Shooting with a truncated series for a quadratic-plus-quartic potential on the line

(a) A particle on the line has H = −d²/dx² + V with V = x⁴ + x²/2 (ħ²/2m = 1). E₀ is its lowest energy. Enclose E₀ with a few terms of a Taylor series.
(b) As in (a), with V = x⁴ + x².

Bounds are rounded outwards (lower ones down, upper ones up). Gaps and percentages come from the rounded numbers as printed.

(a) The ground state has no node, so work among even states. By symmetry all formulas are written for x > 0.

Solve (H − E)Pφ = 0 by a series P = Σcₙxⁿ with c₀ = 1, and cut it off, leaving (H − E)Pφ = Rφ. If P > 0 and R ≥ 0, Barta's inequality gives E₀ ≥ E. If R ≤ 0 up to a first zero of P, then Pφ cut off there is a trial state, and E₀ ≤ E.

With E = 11/10 and φ = e^(−x²), n(n − 1)cₙ = (4n − 71/10)cₙ₋₂ − (7/2)cₙ₋₄ + cₙ₋₆. So c₂ = (9/10)/2 = 9/20 and c₄ = (801/200 − 7/2)/12 = 101/2400. Stopping there,
  P = 101x⁴/2400 + 9x²/20 + 1 > 0
  R = 101x⁸/2400 + 1453x⁶/4800 + 3269x⁴/24000 ≥ 0
so E₀ ≥ 11/10 = 1.1.

With E = 5/4 and φ = e^(−x²), n(n − 1)cₙ = (4n − 29/4)cₙ₋₂ − (7/2)cₙ₋₄ + cₙ₋₆. So c₂ = (3/4)/2 = 3/8, c₄ = (105/32 − 7/2)/12 = −7/384 and c₆ = (−469/1536 − 21/16 + 1)/30 = −949/46080. Stopping there,
  P(3) = 1 + 27/8 − 189/128 − 76869/5120 < 0
  −R = 949x¹⁰/46080 − 4963x⁸/92160 + 4357x⁶/61440 = (949/46080)x⁶(x² − 3/2)² + 731x⁸/92160 + 151x⁶/6144 ≥ 0 up to x = 3
so E₀ ≤ 5/4 = 1.25.

So 1.100 ≤ E₀ ≤ 1.250, a gap of 12% of the zero-point energy. Numerically (uncertified) E₀ ≈ 1.2333. On the same scale the lower bound misses it by 11%, and the upper by 1.4%.

(b) With E = 4/3 and φ = e^(−x²/2), n(n − 1)cₙ = (2n − 13/3)cₙ₋₂ + cₙ₋₆. So c₂ = (−1/3)/2 = −1/6, c₄ = (−11/18)/12 = −11/216 and c₆ = (−253/648 + 1)/30 = 79/3888. Stopping there,
  P = 79x⁶/3888 − 11x⁴/216 − x²/6 + 1 = (x² − 3)²(79x²/3888 + 23/324) + 11x²/144 + 13/36 > 0
  R = 79x¹⁰/3888 − 11x⁸/216 + 821x⁶/11664 = (79/3888)x⁶(x² − 99/79)² + 2216x⁶/57591 ≥ 0
so E₀ ≥ 4/3 > 1.333.

With E = 3/2 and φ = e^(−3x²/4), n(n − 1)cₙ = (3n − 6)cₙ₋₂ − (5/4)cₙ₋₄ + cₙ₋₆. So c₂ = 0/2 = 0 and c₄ = (−5/4)/12 = −5/48. Stopping there,
  P(2) = 1 − 5/3 < 0
  −R = 5x⁸/48 − 25x⁶/192 + x⁴/4 = (5/48)x⁴(x² − 5/8)² + 643x⁴/3072 ≥ 0 up to x = 2
so E₀ ≤ 3/2 = 1.5.

So 1.333 ≤ E₀ ≤ 1.500, a gap of 12% of the zero-point energy. Numerically (uncertified) E₀ ≈ 1.3924. On the same scale the lower bound misses it by 4.3%, and the upper by 7.7%.